Sums of squares for the quantum Ashkin–Teller chain

Each cell n ∈ ℤ has two spins ½, with Pauli matrices (Xₙ, Yₙ, Zₙ) and (X′ₙ, Y′ₙ, Z′ₙ), and

H = Σₙ [−XₙXₙ₊₁ − X′ₙX′ₙ₊₁ − Zₙ − Z′ₙ + 0.25 (XₙX′ₙXₙ₊₁X′ₙ₊₁ + ZₙZ′ₙ)].

Bound the ground-state energy per cell, e, by writing H as a constant plus squares.

Bounds are rounded outwards (lower ones down, upper ones up). Gaps come from the printed numbers, unless stated otherwise.

Term by term, e ≥ −4.5. Anticommuting terms do better: (−X₁X₂ − Z₁)² = 2 and (−X′₁X′₂ − Z′₁)² = 2, which leaves 0.25Z₁Z′₁ and 0.25X₁X′₁X₂X′₂, so e ≥ −√2 − √2 − 0.25 − 0.25 ≥ −3.329.

A square A†A has a nonnegative mean, and a Pauli string's lies in [−1, 1]. Write ≃ for equality once summed over translates.
A = 8 − 4Z₂ + Z₂Z′₂ − 4X₁X₂ − 4X′₁X′₂ − 3iX′₁Y′₂ has A†A = 122 − 64Z₂ − 32Z′₂ + 16Z₂Z′₂ − 64X₁X₂ − 64X′₁X′₂ + 26X′₁Z₂X′₂ + 32X₁X′₁X₂X′₂ ≃ 122 − 64Z₁ − 32Z′₁ + 16Z₁Z′₁ − 64X₁X₂ − 64X′₁X′₂ + 26X′₁Z₂X′₂ + 32X₁X′₁X₂X′₂.
B = 5Z₂ + 3X₁X₂ − 8X′₁X′₂ − 6iX′₁Y′₂ has B†B = 134 − 96Z′₂ − 80X′₁Z₂X′₂ − 48X₁X′₁X₂X′₂ ≃ 134 − 96Z′₁ − 80X′₁Z₂X′₂ − 48X₁X′₁X₂X′₂.
The summand of H is then ≃ 0.0156 A†A + 0.0051 B†B − 2.5866 − 0.0016 Z₁ − 0.0112 Z′₁ + 0.0004 Z₁Z′₁ − 0.0016 X₁X₂ − 0.0016 X′₁X′₂ + 0.0024 X′₁Z₂X′₂ − 0.0044 X₁X′₁X₂X′₂, so e ≥ −2.6098, after subtracting the sizes of the leftover strings.

A better choice:
C = 8 − Z₂ + Z₂Z′₂ − 2X₁X₂ − 9X′₁X′₂ − 7iX′₁Y′₂ has C†C = 200 − 16Z₂ − 128Z′₂ + 16Z₂Z′₂ − 32X₁X₂ − 144X′₁X′₂ + 4X′₁Z₂X′₂ + 36X₁X′₁X₂X′₂ ≃ 200 − 16Z₁ − 128Z′₁ + 16Z₁Z′₁ − 32X₁X₂ − 144X′₁X′₂ + 4X′₁Z₂X′₂ + 36X₁X′₁X₂X′₂.
D = 2 − Z₂ − 2X₁X₂ − iY₁X₂ has D†D = 10 − 4Z₁ − 4Z₂ − 8X₁X₂ − 2Y₁Y₂ ≃ 10 − 8Z₁ − 8X₁X₂ − 2Y₁Y₂.
E = 8 − 7Z₂ + 2Z₂Z′₂ + 2Y₁Y₂ − iX′₁Y′₂ − 5X₂X₃ has E†E = 147 − 112Z₂ − 28Z′₂ + 32Z₂Z′₂ + 32Y₁Y₂ − 80X₂X₃ − 4X′₁Z₂X′₂ ≃ 147 − 112Z₁ − 28Z′₁ + 32Z₁Z′₁ − 80X₁X₂ + 32Y₁Y₂ − 4X′₁Z₂X′₂.
The summand of H is then ≃ 0.00694 C†C + 0.0593 D†D + 0.0037 E†E − 2.5249 − 0.00016 Z₁ − 0.00808 Z′₁ + 0.02056 Z₁Z′₁ − 0.00752 X₁X₂ + 0.0002 Y₁Y₂ − 0.00064 X′₁X′₂ − 0.01296 X′₁Z₂X′₂ + 0.00016 X₁X′₁X₂X′₂, so e ≥ −2.57518, after subtracting the sizes of the leftover strings.

Matrix-product states of bond dimension χ give e ≤ −2.332 (χ = 2), −2.354 (χ = 4) and −2.356 (χ = 8 to 32). From its unrounded means, the best has ⟨C†C⟩ = 17.5, ⟨D†D⟩ = 0.28 and ⟨E†E⟩ = 10.6. With their weights these contribute 0.121 + 0.017 + 0.039 = 0.177 to its excess of about 0.219 over −2.57518, and the leftover strings the rest. The best product state found has −2.2987, which puts the correlation energy at about 0.0573. Gaps to −2.356 below are fractions of that.

A semidefinite program finds the best squares built from all strings, of limited length, in a window of sites (ordered 1, 1′, 2, …), with leftover terms of H bounded by their size:

most factors | most sites spanned | window | strings | e ≥ | gap | time
1 | 1 | 4 | 13 | −3.122 | 13× | 0.02 s
1 | 1 | 12 | 37 | −2.986 | 11× | 0.03 s
2 | 2 | 4 | 40 | −2.590 | 408% | 0.03 s
2 | 2 | 10 | 112 | −2.443 | 152% | 0.1 s
2 | 3 | 6 | 100 | −2.457 | 176% | 0.09 s
3 | 3 | 4 | 112 | −2.590 | 408% | 0.06 s
3 | 3 | 6 | 208 | −2.457 | 176% | 0.3 s
2 | 3 | 10 | 184 | −2.404 | 84% | 0.3 s
3 | 3 | 8 | 304 | −2.413 | 99.5% | 2 s
3 | 4 | 6 | 397 | −2.457 | 176% | 0.9 s
4 | 4 | 6 | 640 | −2.457 | 176% | 3 s

So −2.404 ≤ e ≤ −2.356. The lower bound comes from the row (2, 3, 10), by a separate certificate that is not printed. The row (2, 3, 10) falls from −2.404 to −2.409 when the squares may not use XₙXₙ₊₁ anywhere, −2.409 without X′ₙX′ₙ₊₁, −2.407 without the identity, −2.406 without Y′ₙX′ₙ₊₁, −2.406 without XₙYₙ₊₁, −2.406 without Z′ₙ and −2.406 without Zₙ. Dropping X′ₙ alone widens its unrounded gap by under 2%. Other strings, which it uses no more than these, were not tested.

uncertified mean | best row's optimum | trial state
XₙXₙ₊₁ | 0.645 | 0.634
X′ₙX′ₙ₊₁ | 0.645 | 0.634
Zₙ | 0.642 | 0.633
Z′ₙ | 0.642 | 0.633
XₙX′ₙXₙ₊₁X′ₙ₊₁ | 0.327 | 0.352
ZₙZ′ₙ | 0.356 | 0.351
YₙYₙ₊₁ | −0.257 | −0.206
X′ₙZₙ₊₁X′ₙ₊₁ | 0.482 | 0.450